Moment hierarchy for the spin-1/2 Heisenberg model on the doubled diamond lattice, J = (−0.2, 1)

Spins 1/2 sit on the infinite doubled diamond lattice (two copies, or layers, joined site by site). Its 3D cell has four sites (A1 to A4), and A4(1,0,0) is A4 shifted by (1,0,0) cells. Each cell's ten bonds form two symmetry classes:
class 1, J₁ = −0.2: A1–A4, A1–A4(1,0,0), A1–A4(0,1,0), A1–A4(0,0,−1), A2–A3, A2–A3(1,0,0), A2–A3(0,1,0), A2–A3(0,0,−1) (in a layer, making separate nets)
class 2, J₂ = 1: A1–A2, A3–A4 (rungs, making dimers)
H = Σ J Sᵢ·Sⱼ counts each bond once, with ħ = 1. Bound the ground-state energy per site, e.

Bounds and proved ranges are rounded outwards (lower ends down, upper ends up), and a tiny safety margin can shift even round values. Gaps and percentages come from the printed numbers.

Let c₁, c₂ be the means of ⟨S·S⟩ over each class. Then e = −0.4 c₁ + 0.5 c₂. Adding angular momenta shows −c₁ ≥ −1/4 on a bond and c₂ ≥ −3/4 on a bond. Multiplying by 0.4 and 0.5 and summing gives e ≥ −0.4750.

Any state bounds e from above. These repeat a unit along the given cell vectors, perhaps with commuting or disjoint gates on top, so that interval arithmetic can evaluate them on the infinite lattice.
optimized unit | repeated by | e ≤
four unentangled spins | (1,0,0) (0,1,0) (0,0,1) | −0.225 + 10⁻⁶
four spins with 10 commuting gates exp(−iθSᶻSᶻ), one a bond, in local axes | (1,0,0) (0,1,0) (0,0,1) | −0.375 + 10⁻⁶
one 8-site cluster | (1,0,0) (0,1,2) (0,1,0) | −0.3800
one 4-site cluster joined by one 4-site gate | (1,0,0) (0,1,0) (0,0,1) | −0.3816

The matrix ⟨P†Q⟩ over any list of operators is positive semidefinite in every state. A ground state averaged over symmetries keeps its energy, so entries can be equated under translations and 96 point operations, and many vanish or coincide by spin symmetries and time reversal. Optimizing over the remaining entries, or moments, is a semidefinite program, whose dual certificate is verified in interval arithmetic. The list is centred on A1, with 1 included, and reach is the sum of an operator's sites' distances from the centre, in bonds. For example, with A1, A4, A2 as sites 0 to 2, the matrix's real part, summed over components, includes
P \ Q | S₀ | S₁ | S₂ | iS₀×S₁ | iS₀×S₂
S₀ | 3/4 | c₁ | c₂ | −c₁ | −c₂
S₁ | c₁ | 3/4 | ⟨S₁·S₂⟩ | c₁ | 0
S₂ | c₂ | ⟨S₁·S₂⟩ | 3/4 | 0 | c₂
iS₀×S₁ | −c₁ | c₁ | 0 | 3/8 − (1/2)c₁ | (1/2)⟨S₁·S₂⟩
iS₀×S₂ | −c₂ | 0 | c₂ | (1/2)⟨S₁·S₂⟩ | 3/8 − (1/2)c₂

rung | operators added (how many) | moments | e ≥ | relative gap to −0.3816 | uncertified c₁, c₂ | seconds
1 | Sᵢ to reach 1 (6) | 4 | −0.6751 | 77% | 0.75, −0.75 | <0.1
2 | Sᵢ to reach 4 (124) | 56 | −0.6751 | 77% | 0.75, −0.75 | <0.1
3 | Sᵢ·Sⱼ on bonds to reach 7 (205) | 193 | −0.4156 | 8.9% | 0.17, −0.70 | 0.5
4 | Sᵢ×Sⱼ on bonds to reach 5 (85) | 306 | −0.3888 | 1.9% | 0.07, −0.72 | 1
5 | rank-2 SᵢSⱼ on bonds to reach 7 (205) | 464 | −0.3888 | 1.9% | 0.07, −0.72 | 1
6 | products of spins two steps apart to reach 2 (78) | 872 | −0.3887 | 1.9% | 0.07, −0.72 | 3
7 | three-spin products to reach 2 (40) | 1010 | −0.3886 | 1.8% | 0.07, −0.72 | 3
8 | Sᵢ·Sⱼ on bonds to reach 9 (415); Sᵢ×Sⱼ on bonds to reach 7 (205); rank-2 SᵢSⱼ on bonds to reach 9 (415); three-spin products to reach 4 (136) | 1949 | −0.3885 | 1.8% | 0.06, −0.73 | 18
Rank 2 is the symmetric traceless part of the tensor product, and pairs two steps apart get all three products. Three-spin products live on connected triples, as Sᵢ(Sⱼ·Sₖ) and Sᵢ·(Sⱼ×Sₖ). The levels of a bond require −c₁ ≥ −0.25, but rungs 1 and 2 have −0.75 and −0.75. Rung 3 has −0.17.

Starting from rung 7's −0.3886, each group of operators is either dropped or extended by one shell, and the extensions' gains were used to choose rung 8:
operators | e ≥ if dropped | next reach (how many) | moments | e ≥ if extended
Sᵢ | −0.3903 | 5 (230) | 1223 | −0.3886
Sᵢ·Sⱼ on bonds | −0.3886 | 9 (415) | 1264 | −0.3886
Sᵢ×Sⱼ on bonds | −0.3904 | 7 (205) | 1010 | −0.3886
rank-2 SᵢSⱼ on bonds | −0.3886 | 9 (415) | 1761 | −0.3886
products of spins two steps apart | −0.3887 | 4 (384) | 1821 | −0.3886
three-spin products | −0.3887 | 3 (120) | 1130 | −0.3886
Adding Sᵢ·Sⱼ on bonds gained 0.2595 at first, but none of that is lost by dropping them now.

Rung 8 raises the −0.4750 worked out above to −0.3885, with a separate certificate that isn't printed. So −0.3885 ≤ e ≤ −0.3816, which is 0.1566 to 0.1635 below the unentangled state's −0.225. Quantum Monte Carlo on 864 sites at temperature 1/40 gives an uncertified −0.3882 ± 0.0001, 4.3% of the way from the lower bound to the upper. Minimizing and maximizing a mean under rung 7 and e ≤ −0.3816 bounds it too.
symmetry-averaged mean | rung 8, uncertified | best trial state | proved range
c₁ | 0.064 | 0.031 | 0.018 to 0.114
c₂ | −0.726 | −0.738 | ≤ −0.672
S·S on A1–A3 (2 steps) | −0.070 | not run | −0.130 to −0.019
S·S on A1–A1(1,0,0) (2 steps) | 0.011 | not run | −0.023 to 0.067
S·S on A1–A4(1,1,0) (3 steps) | 0.005 | not run | −0.038 to 0.068
S·S on A1–A2(1,0,0) (3 steps) | −0.011 | not run | −0.071 to 0.024
S·S on A1–A3(1,1,0) (4 steps) | −0.005 | not run | not run

At other values of J₁, rung 7 and a state with commuting gates, its repeating unit and angles chosen afresh for each row, give these bounds, beside the rung's uncertified means:
J₁ | e ≥ | e ≤ | relative gap | c₁ | c₂ | S·S on A1–A3
−0.8 | −0.5854 | −0.5640 | 3.8% | 0.22 | −0.46 | −0.26
−0.6 | −0.5003 | −0.4770 | 4.9% | 0.20 | −0.52 | −0.23
−0.4 | −0.4290 | −0.4031 | 6.4% | 0.15 | −0.63 | −0.17
0 | −0.3751 | −0.3749 | 0.053% | 0.00 | −0.75 | 0.00
0.2 | −0.3916 | −0.3749 | 4.5% | −0.09 | −0.71 | 0.08
0.6 | −0.5593 | −0.5263 | 6.3% | −0.29 | −0.43 | 0.21